Certified correlations of the spin-½ XXZ trimerized chain

Each cell n ∈ ℤ has spins aₙ, bₙ and cₙ of length ½ (ħ = 1), and

H = Σₙ [aˣₙbˣₙ + aʸₙbʸₙ + bˣₙcˣₙ + bʸₙcʸₙ + 0.5 (aᶻₙbᶻₙ + bᶻₙcᶻₙ) + 0.75 (cˣₙaˣₙ₊₁ + cʸₙaʸₙ₊₁) + 0.375 cᶻₙaᶻₙ₊₁].

Bound the mean of O = cˣₙaˣₙ₊₁ + cʸₙaʸₙ₊₁, averaged over n, in every ground state, and then other correlations.

Bounds are rounded outwards (lower ones down, upper ones up). Widths come from the printed bounds.

The spectrum of O runs from −0.5 to 0.5. A matrix-product state of bond dimension χ = 48 has energy at most U = −1.0363 per cell. A ground state of H is a trial state for H + tΣₙO, so if that operator's energy is at least L(t), then t⟨O⟩ ≥ L(t) − U.

For t = 2, that operator is the sum of the translates of

K = 0.25 (aˣ₁bˣ₁ + aʸ₁bʸ₁) + 0.75 (aˣ₂bˣ₂ + aʸ₂bʸ₂) + bˣ₁cˣ₁ + bʸ₁cʸ₁ + 0.5 aᶻ₂bᶻ₂ + 0.5 bᶻ₁cᶻ₁ + 2.75 (cˣ₁aˣ₂ + cʸ₁aʸ₂) + 0.375 cᶻ₁aᶻ₂.

The sectors of K begin at −1.8192 for total Sᶻ = ±½, −1.586 for ±3/2 and 0.34375 for ±5/2. So ⟨O⟩ ≥ (−1.820 + 1.0363)/2 ≥ −0.392.

For t = −0.5, take

K = 0.75 (aˣ₁bˣ₁ + aʸ₁bʸ₁) + 0.25 (aˣ₂bˣ₂ + aʸ₂bʸ₂) + bˣ₁cˣ₁ + bʸ₁cʸ₁ + 0.5 aᶻ₁bᶻ₁ + 0.5 bᶻ₁cᶻ₁ + 0.25 (cˣ₁aˣ₂ + cʸ₁aʸ₂) + 0.375 cᶻ₁aᶻ₂.

The sectors of K begin at −0.9451 for total Sᶻ = ±½, −0.731 for ±3/2 and 0.34375 for ±5/2. So ⟨O⟩ ≤ (−0.946 + 1.0363)/(−0.5) ≤ −0.180.

Averaged over translations, any state's density matrix on the consecutive sites a₁, b₁, c₁, a₂, b₂, c₂, a₃, b₃, c₃ (written a₁…c₃) has equal marginals on its first and last six spins. Minimizing the energy over all such matrices, at round values of t picked with hindsight from the optimization below, gives:

t | L(t) | ⟨O⟩
−1 | −0.921 | ≤ −0.115
−0.5 | −0.921 | ≤ −0.230
−0.2 | −0.9964 | ≤ −0.199
0.2 | −1.1141 | ≥ −0.389
0.5 | −1.212 | ≥ −0.352
1 | −1.389 | ≥ −0.353

With t optimized for each side, and shown rounded, the interval closes as follows. Each row rests on separate certificates, which are not printed. At infinite t, H drops out, which leaves a bound on O alone, such as an end of its spectrum. Widths are fractions of the operator's spectral range.

best cluster tried of each length, by L(0) | L(0) | best t (lower, upper) | ⟨O⟩ | width | time
a₁…a₂ | −1.217 | ∞, −0.75 | −0.5 to −0.177 | 32% | 0.07 s
a₁…b₂ | −1.089 | 1.4, −0.75 | −0.388 to −0.207 | 18% | 0.09 s
a₁…c₂ | −1.089 | 1.4, −0.75 | −0.388 to −0.209 | 18% | 0.2 s
a₁…a₃ | −1.065 | 0.89, −0.64 | −0.367 to −0.219 | 15% | 0.3 s
a₁…b₃ | −1.064 | 0.96, −0.629 | −0.357 to −0.220 | 14% | 0.6 s
a₁…c₃ | −1.054 | 0.67, −0.477 | −0.349 to −0.231 | 12% | 2 s

Without any U, a₁…c₃ allows −0.5 to 0.5; with U = −0.687 (χ = 1), −0.486 to 0.234; with U = −1.009 (χ = 2), −0.379 to −0.183; with U = −1.0326 (χ = 4), −0.354 to −0.223.

The same method bounds other means. The last two columns, from the density matrix that gives L(0) and from the trial state, are uncertified.

operator | spectral range | proved on a₁…c₃ | width | at L(0) | trial state
aˣₙbˣₙ + aʸₙbʸₙ | 1 | −0.381 to −0.268 | 11% | −0.328 | −0.327
aᶻₙbᶻₙ | 0.5 | −0.172 to −0.090 | 16% | −0.134 | −0.133
cˣₙaˣₙ₊₁ + cʸₙaʸₙ₊₁ | 1 | −0.349 to −0.231 | 12% | −0.295 | −0.280
cᶻₙaᶻₙ₊₁ | 0.5 | −0.155 to −0.068 | 17% | −0.115 | −0.107
aᶻₙcᶻₙ | 0.5 | −0.013 to 0.077 | 18% | 0.032 | 0.032
aˣₙcˣₙ + aʸₙcʸₙ | 1 | 0.119 to 0.233 | 11% | 0.178 | 0.177
bᶻₙaᶻₙ₊₁ | 0.5 | −0.017 to 0.071 | 18% | 0.027 | 0.025
bˣₙaˣₙ₊₁ + bʸₙaʸₙ₊₁ | 1 | 0.093 to 0.219 | 13% | 0.159 | 0.149
aᶻₙaᶻₙ₊₁ | 0.5 | −0.085 to 0.012 | 19% | −0.034 | −0.029

These averages over n have consequences. The spins aₙ and bₙ are entangled for at least some n, as −0.268 < −0.25, the limit for separable states. The signs of ⟨aᶻₙcᶻₙ⟩, ⟨bᶻₙaᶻₙ₊₁⟩ and ⟨aᶻₙaᶻₙ₊₁⟩ stay open.